Weighted clusters for the spin-1/2 Heisenberg model in a field on the doubly decorated tungsten carbide net, J = (1, 1), h = 0.8

Spins 1/2 sit on the infinite tungsten carbide net with two extra sites in a row on every bond. Its 3D cell has 14 sites (A1, A2, B1 to B12), and B7(0,−1,−1) is B7 shifted by (0,−1,−1) cells. Each cell's 18 bonds form two symmetry classes:
class 1, J₁ = 1: A1–B1, A1–B2, A1–B4, A1–B5, A1–B8, A1–B12, A2–B3, A2–B6, A2–B7(0,−1,−1), A2–B9, A2–B10, A2–B11 (making six-arm stars)
class 2, J₂ = 1: B1–B7, B2–B3, B4–B11(0,0,1), B5–B6(−1,0,0), B8–B10(−1,0,1), B9–B12(0,−1,0) (making dimers)
H = Σ J Sᵢ·Sⱼ − h Σ Sᶻᵢ counts each bond once, with h = 0.8 and ħ = 1. Bound the ground-state energy per site, e.

Bounds are rounded outwards (lower ones down, upper ones up), and the levels in the term-by-term sum down. Gaps and percentages come from the printed numbers.

Let c₁, c₂ be the means of ⟨S·S⟩ over each class and m(A), m(B) those of ⟨Sᶻ⟩ over each letter's sites. Then e = (6/7)c₁ + (3/7)c₂ − (4/35)m(A) − (24/35)m(B). Let each bond take the field (2/15)|J| from an A site and 0.4 |J| from a B site. One bond splits by its total Sᶻ, with levels −0.25 ± √(0.5² + (2/15)²), −1/60, 31/60 in class 1; −0.75, 0.25, −0.15, 0.65 in class 2. Term by term, e ≥ −(6/7) × 0.7675 − (3/7) × 0.75 > −0.9793.

Any state bounds e from above. These repeat a unit along the given cell vectors, perhaps with commuting or disjoint gates on top, so that interval arithmetic can evaluate them on the infinite lattice.
optimized unit | repeated by | e ≤
14 unentangled spins | (1,0,0) (0,1,0) (0,0,1) | −0.4218
14 spins with 18 commuting gates exp(−iθSᶻSᶻ), one a bond, in local axes | (1,0,0) (0,1,0) (0,0,1) | −0.5082
two 14-site clusters | (1,0,0) (0,1,0) (0,0,2) | −0.4932
one 16-site and one 12-site cluster joined by four 4-site and three 2-site gates | (1,2,0) (1,0,0) (0,0,1) | −0.5171

For Anderson's cluster bound, spread one cell's total couplings, 12 for c₁, 6 for c₂, −1.6 for m(A) and −9.6 for m(B), over the matching terms in a cluster, to make an operator W. Averaged over its symmetry copies, ⟨W⟩ = 14e in the ground state, so e ≥ λ/14 for its lowest eigenvalue λ. The weights can be tuned, and other terms added with weights that cancel over equivalent places, since neither changes that average. These are six of 45 clusters tried with tuned weights, each the best trade-off of bound and simplicity in its size range, except III, picked as a weaker contrast:
I, B1 with its two neighbours and two further sites: B1, B7, A1, B4, B8
II, A1 with five of its six neighbours and one further site: A1, B1, B2, B5, B4, B8, B7
III, B1 with its two neighbours and four further sites: B1, B7, A1, B4, B8, B11(0,0,1), B10(−1,0,1)
IV, A1 with its six neighbours and two further sites: A1, B1, B12, B2, B5, B9(0,1,0), B4, B8, B7
V, A1 with its six neighbours and five further sites: A1, B1, B12, B2, B5, B9(0,1,0), B4, B8, B3, B6(−1,0,0), B11(0,0,1), B10(−1,0,1)
VI, A1 with its six neighbours and six further sites: A1, B1, B2, B4, B5, B8, B12, B3, B7, B6(−1,0,0), B9(0,1,0), B11(0,0,1), B10(−1,0,1)

The table has certified lower bounds on e, with the number of free weights in brackets. The gap is from a row's best bound to the best trial state's energy, relative to that energy's magnitude, 0.5171.
cluster | sites | bonds by class | equal weights | tuned weights | added pair terms | added three-site terms | gap | seconds
I | 5 | 3+1 | −0.7271 | −0.6197 (3) | −0.6099 (7) | −0.6046 (12) | 17% | 0.2
II | 7 | 5+1 | −0.7586 | −0.5762 (5) | −0.5641 (15) | −0.5607 (41) | 8.4% | 0.6
III | 7 | 3+3 | −0.6155 | −0.5996 (1) | none free | none free | 16% | 0.4
IV | 9 | 6+2 | −0.6764 | −0.5546 (3) | −0.5402 (11) | −0.5375 (35) | 3.9% | 3
V | 12 | 6+5 | −0.5506 | −0.5371 (11) | −0.5335 (63) | not run | 3.2% | 6
VI | 13 | 6+6 | −0.5438 | −0.5333 (1) | none free | not run | 3.1% | 3
On VI, tuned weights close 39% of the gap from −0.5438 and added pair terms none.

Number the sites of VI from 1 to 13. Each row's terms share its weight evenly.
for | terms | equal weight | mean in a ground state of that W | tuned weight
c₁ | 1–2, 1–3, 1–4, 1–5, 1–6, 1–7 | 12 | −0.299 | 12
c₂ | 2–9, 3–8, 4–12, 5–10, 6–13, 7–11 | 6 | −0.455 | 6
m(A) | 1 | −1.6 | 0.124 | −1.6
m(B) | 2, 3, 4, 5, 6, 7 | −4.8 | −0.045 | −5.7
m(B) | 8, 9, 10, 11, 12, 13 | −4.8 | 0.275 | −3.9
Equal weights let m(B) be −0.045 on site 2 but 0.275 on the equivalent site 8. Tuning gives these two terms the weights −0.95 and −0.65, and both means become 0.127 in a mixture of the tuned W's lowest states. For total Sᶻ = −1/2, 1/2, 3/2, 5/2, 7/2, W's lowest levels are −6.8924, −7.3753, −7.4651, −7.4088, −7.2522, and no other sector goes below the least of them. With these rounded weights, interval Cholesky factorization proves W ≥ −7.4652, so e ≥ −0.5333.

So −0.5333 ≤ e ≤ −0.5171, which is 0.0953 to 0.1115 below the unentangled state's −0.4218. Diagonalizing 14 sites with periods (1,0,0) (0,1,0) (0,0,1) gives an uncertified −0.5264.
uncertified mean | optimum of cluster VI | best trial state | difference × coefficient in e
c₁ | −0.2999 | −0.2992 | 0.0006
c₂ | −0.4476 | −0.3451 | 0.0439
m(A) | −0.0248 | −0.0648 | 0.0046
m(B) | 0.1271 | 0.1753 | −0.0331
The last column adds up to 0.0160, which differs from cluster VI's gap of 0.0162 owing to rounding.

Retuning cluster V, without added terms, at other values of h gives these bounds, beside its uncertified means:
h | e ≥ | c₁ | c₂ | m(A) | m(B)
0.2 | −0.5133 | −0.29 | −0.62 | 0.01 | 0.001
0.4 | −0.5153 | −0.28 | −0.61 | 0.02 | 0.02
0.6 | −0.5222 | −0.29 | −0.56 | 0.01 | 0.06
1 | −0.5673 | −0.32 | −0.16 | −0.13 | 0.28
1.2 | −0.6237 | −0.33 | 0.15 | −0.27 | 0.44
1.6 | −0.7644 | −0.33 | 0.20 | −0.30 | 0.46
Used as a trial state at another h, the original ground state has energy e + (−(1/7)m(A) − (6/7)m(B))(h − 0.8), which can't be below that row's bound. Since e ≤ −0.5171, h = 1 gives (1/7)m(A) + (6/7)m(B) ≤ (−0.5673 + 0.5171)/(−0.2) ≤ 0.251 and h = 0.2 gives (1/7)m(A) + (6/7)m(B) ≥ (−0.5133 + 0.5171)/0.6 ≥ 0.006.